Ising network of five spins with a uniform cavity mode

With Pauli matrices X, Y, Z, and no cut-off on the quanta, whose energy is the unit,
H = h + a†a + gV(a + a†), g = 0.2,
h = X₁ + X₂ + X₃ + X₄ + X₅ − 0.25(Z₁Z₂ + Z₁Z₄ + Z₂Z₃ + Z₂Z₅ + Z₃Z₄ + Z₄Z₅),
V = Z₁ + Z₂ + Z₃ + Z₄ + Z₅.
Enclose the lowest energy E.

Bounds are rounded outwards (lower ones down, upper ones up). Gaps come from the printed numbers.

h has the lowest level −5.098. With |A|² = A†A, dropping |a + gV|² leaves h − 0.04V² ≥ −5.419, where
V² = 5 + 2(Z₁Z₂ + Z₁Z₃ + Z₁Z₄ + Z₁Z₅ + Z₂Z₃ + Z₂Z₄ + Z₂Z₅ + Z₃Z₄ + Z₃Z₅ + Z₄Z₅).
The bound ignores the commutators
C = [h, V] = −2i(Y₁ + Y₂ + Y₃ + Y₄ + Y₅),
D = [V, C] = −4(X₁ + X₂ + X₃ + X₄ + X₅),
C†C = 20 + 8(Y₁Y₂ + Y₁Y₃ + Y₁Y₄ + Y₁Y₅ + Y₂Y₃ + Y₂Y₄ + Y₂Y₅ + Y₃Y₄ + Y₃Y₅ + Y₄Y₅).

Eigenstates have ⟨[H, Va]⟩ = ⟨(C − V)a − gV²⟩ = 0. Adding cg times this and its adjoint turns the square into |a + g(1 − c)V − gcC|², and leaves h − g²[(1 + c²)V² − c(1 − c)D + c²C†C]. Its lowest level, a lower bound on E for any c, is at least −5.340 at c = 0.15, −5.329 at 0.2, −5.326 at 0.25, −5.330 at 0.3 and −5.361 at 0.4 (near the best of eleven values tried, 9 ms in all). For c = 0.25 the operator is
h − 0.0425V² + 0.0075D − 0.0025C†C = −0.2625 + 0.97(X₁ + X₂ + X₃ + X₄ + X₅) − 0.02(Y₁Y₂ + Y₁Y₃ + Y₁Y₄ + Y₁Y₅ + Y₂Y₃ + Y₂Y₄ + Y₂Y₅ + Y₃Y₄ + Y₃Y₅ + Y₄Y₅) − 0.335(Z₁Z₂ + Z₁Z₄ + Z₂Z₃ + Z₂Z₅ + Z₃Z₄ + Z₄Z₅) − 0.085(Z₁Z₃ + Z₁Z₅ + Z₂Z₄ + Z₃Z₅).

The adiabatic bound works with the coordinate q = (a + a†)/2 instead. The zero-point energy of an oscillator of frequency κ gives a†a ≥ (1 − κ²)q² − (1 − κ)/2, and what is left can be minimized at each q. The lowest level of h + 0.4qV is concave in q, so it lies above its chords, and its slope is at most 2 in size. At q = 0, ±0.2, …, ±1.2 it is at least −5.099, −5.131, −5.225, −5.371, −5.559, −5.779, −6.025. With κ = 0.55 the worst piece is −4.933 − 0.73q + 0.6975q² − 0.225, at q ≈ 0.523, so E ≥ −5.350. A finer and wider grid gives −5.345 at κ = 0.55, and a coherent state at q = 0 gives E ≤ −5.098.

Ritz gives −5.216 with 1 quantum, −5.2395 with 2 and −5.24468 with 4. From below, E ≥ x if every 32×32 pivot Fₙ = h + n − x − (n + 1)g²VFₙ₊₁⁻¹V is positive, where a completed square shows Fₙ ≥ n/2 for large n. With that and Ritz at 16 quanta, E is in [−5.2447945, −5.2447944] (50 ms). Relative to the shift from h's level (≈ 0.147) the gaps are 119% (square), 55% (commutator) and 68% (adiabatic).

uncertified means | h | V² | D | C†C
lowest level at c = 0 | −5.06 | 9.05 | 18.85 | 10.07
at c = 0.25 | −5.05 | 9.20 | 18.78 | 9.87
Ritz state, with ⟨a†a⟩ ≈ 0.10 | −4.98 | 8.67 | 18.66 | 13.67

As g varies, with the lower bounds on the left:
g | square | commutator (c) | adiabatic (κ) | E | coherent state
0.05 | −5.117 | −5.111 (0.25) | −5.114 (0.97) | [−5.106, −5.105] | −5.098
0.1 | −5.172 | −5.148 (0.25) | −5.154 (0.9) | [−5.130, −5.129] | −5.098
0.15 | −5.269 | −5.216 (0.25) | −5.226 (0.75) | [−5.173, −5.172] | −5.098
0.2 | −5.419 | −5.326 (0.25) | −5.345 (0.55) | [−5.245, −5.244] | −5.098
0.3 | −5.953 | −5.786 (0.2) | −5.888 (0.2) | [−5.591, −5.590] | −5.435
0.4 | −7.009 | −6.859 (0.15) | −7.123 (0.1) | [−6.683, −6.682] | −6.640